Onsager's lower bound for Sn¹¹⁺

Sn¹¹⁺ (yttrium-like tin) has 39 electrons and a fixed nucleus, with H = Σᵢ(−½∇ᵢ² − 50/rᵢ) + W (continuum, nonrelativistic, atomic units), where W sums 1/rᵢⱼ over 741 pairs. Bound its lowest energy E by replacing W with a one-electron potential.

Bounds are rounded outwards (lower ones down, upper ones up). Gaps and percentages come from the printed numbers.

The Hartree–Fock determinant [Kr] 4d³ ⁴F gives E ≤ −5983. Its repulsion, 1942, is a spherical Hartree energy of 2093 less X = 151 for exchange and self-interaction. Dropping W leaves hydrogenic shells with 2, 8, 18 and 11 electrons, so E ≥ −50²(2/2 + 8/8 + 18/18 + 11/32) ≥ −8360.

Smear each electron into a unit cloud ∝ exp(−|x − xᵢ|²/s²). By Newton's theorem two clouds repel by at most 1/rᵢⱼ, and the 39 clouds minus any screening charge σ have positive Coulomb energy, a square that we drop. If σ is a sum of Gaussians with charges q and radii a,

W ≥ Σᵢu(rᵢ) − D,  u(r) = Σq erf(r/√(a² + s²))/r − 1/(√(2π)s),  D = ΣΣqq′/√(π(a² + a′²)).

The electrons are now independent, so E is at least the sum of the 39 lowest levels of −½∇² − 50/r + u, less D. One Gaussian, with q = 32.4, a = 0.23 and s = 0.077, makes u = 32.4 erf(r/√0.058829)/r − 1/(0.077√(2π)) and D = 32.4²/(0.23√(2π)) ≤ 1820.85. Sturm counts bound the levels from below, per electron: 1s² −1105.47, 2s² −180.00, 2p⁶ −176.51, 3s² −43.94, 3p⁶ −40.18, 3d¹⁰ −31.41, 4s² −21.83, 4p⁶ −20.49, 4d³ −17.82, so E ≥ −4493.12 − 1820.85 ≥ −6314.

Mean radii run from 0.030 to 0.89, so let each electron take, at each r, the allowed s that makes u largest. Each row refits the parameters (the first four rows start from the later ones), and its gap is measured from −5983.

Gaussians in σ | total charge | allowed widths | E ≥ | gap | gap/X | seconds
1 | 32.4 | 0.077 | −6314 | 331 | 2.19 | 0.5
4 | 38.9 | 0.066 | −6244 | 261 | 1.73 | 0.6
4 | 39.1 | 0.04, 0.12 | −6168 | 185 | 1.23 | 0.6
4 | 39.03 | 0.036, 0.085, 0.22 | −6148 | 165 | 1.09 | 0.8
1 | 31.3 | all | −6244 | 261 | 1.73 | 0.4
2 | 36.4 | all | −6140 | 157 | 1.04 | 0.5
3 | 38.4 | all | −6128 | 145 | 0.960 | 2
4 | 38.9 | all | −6126 | 143 | 0.947 | 2

Of the first row's gap, more Gaussians alone remove 21%, free widths alone 21%, and both 57%.

With the single width 0.066, (q, a) = (1, 0.069), (6, 0.096), (17.3, 0.24), (14.6, 0.68) gives D ≤ 1929.77 and, per electron, the lower bounds 1s² −1086.19, 2s² −172.91, 2p⁶ −166.73, 3s² −42.74, 3p⁶ −39.01, 3d¹⁰ −30.65, 4s² −17.22, 4p⁶ −15.87, 4d³ −13.31, so E ≥ −4314.21 − 1929.77 ≥ −6244.

The last row's (q, a) = (1.7, 0.03), (6.2, 0.088), (17.1, 0.25), (13.9, 0.69) gives D ≤ 2044.46 (the unrounded sum of self-energies near 38.4, 174, 467, 112 and cross terms near 128, 130, 38.6, 451, 140, 365). At a few radii, with one term for each Gaussian and the smeared electron's self-energy last, adding the terms as rounded:

r | best s | u(r) | screened charge 50 − ru
0.02 | 0.022 | 47 + 76 + 77 + 23 − 18 = 205 | 45.9
0.05 | 0.031 | 30.6 + 68.4 + 75.6 + 22.7 − 12.9 = 184.4 | 40.8
0.1 | 0.046 | 16.8 + 52.4 + 72.2 + 22.5 − 8.7 = 155.2 | 34.5
0.2 | 0.077 | 8.5 + 30.5 + 61.6 + 22.0 − 5.2 = 117.4 | 26.5
0.5 | 0.18 | 3.40 + 12.39 + 33.46 + 18.87 − 2.22 = 65.90 | 17.1
1 | 0.37 | 1.70 + 6.20 + 17.07 + 12.91 − 1.08 = 36.80 | 13.2
2 | 0.85 | 0.85 + 3.10 + 8.54 + 6.88 − 0.47 = 18.90 | 12.2

Its lowest levels, beside those of the bare nucleus:

subshell | electrons | −50²/2n² | level ≥ | running sum
1s | 2 | −1250 | −1052.77 | −2105.54
2s | 2 | −313 | −165.66 | −2436.86
2p | 6 | −313 | −156.63 | −3376.64
3s | 2 | −139 | −39.84 | −3456.32
3p | 6 | −139 | −35.94 | −3671.96
3d | 10 | −139 | −28.51 | −3957.06
4s | 2 | −78.1 | −13.13 | −3983.32
4p | 6 | −78.1 | −11.70 | −4053.52
4d | 3 | −78.1 | −9.16 | −4081.00

So E ≥ −4081.00 − 2044.46 ≥ −6126, and the gap of 143 is 2.4% of the upper bound's size and 7.4% of the repulsion. Deleting each Gaussian in turn, without refitting, costs 40, 224, 571 and 120.

Evaluating each step in the determinant splits the gap (uncertified):

source | first row | last row
smearing | 151.9 | 62.1
square: clouds about their spherical mean | 106.9 | 77.6
square: that mean minus σ | 60.4 | 0.5
the rest: orbital relaxation, mesh and rounding | 11.8 | 2.8

The hole energy, u minus the potential of σ, stands in for exchange. Per electron:

orbital | ⟨r⟩ | s there | exchange | hole energy | ratio
1s | 0.030 | 0.024 | −17.2 | −26.0 | 1.5
2s | 0.13 | 0.055 | −6.74 | −11.8 | 1.8
2p | 0.11 | 0.049 | −6.64 | −13.1 | 2.0
3s | 0.35 | 0.12 | −3.15 | −5.66 | 1.8
3p | 0.34 | 0.12 | −3.00 | −5.87 | 2.0
3d | 0.31 | 0.11 | −2.74 | −6.04 | 2.2
4s | 0.80 | 0.29 | −1.26 | −2.47 | 2.0
4p | 0.83 | 0.30 | −1.09 | −2.40 | 2.2
4d | 0.89 | 0.32 | −0.988 | −2.21 | 2.2

Summed over the determinant's electrons, hole energies overshoot exchange by 18, 49, 55 and 14 in shells n = 1, 2, 3 and 4. The gap is 17 times the 4d orbital's binding energy, 8.64, far too coarse for ionization energies.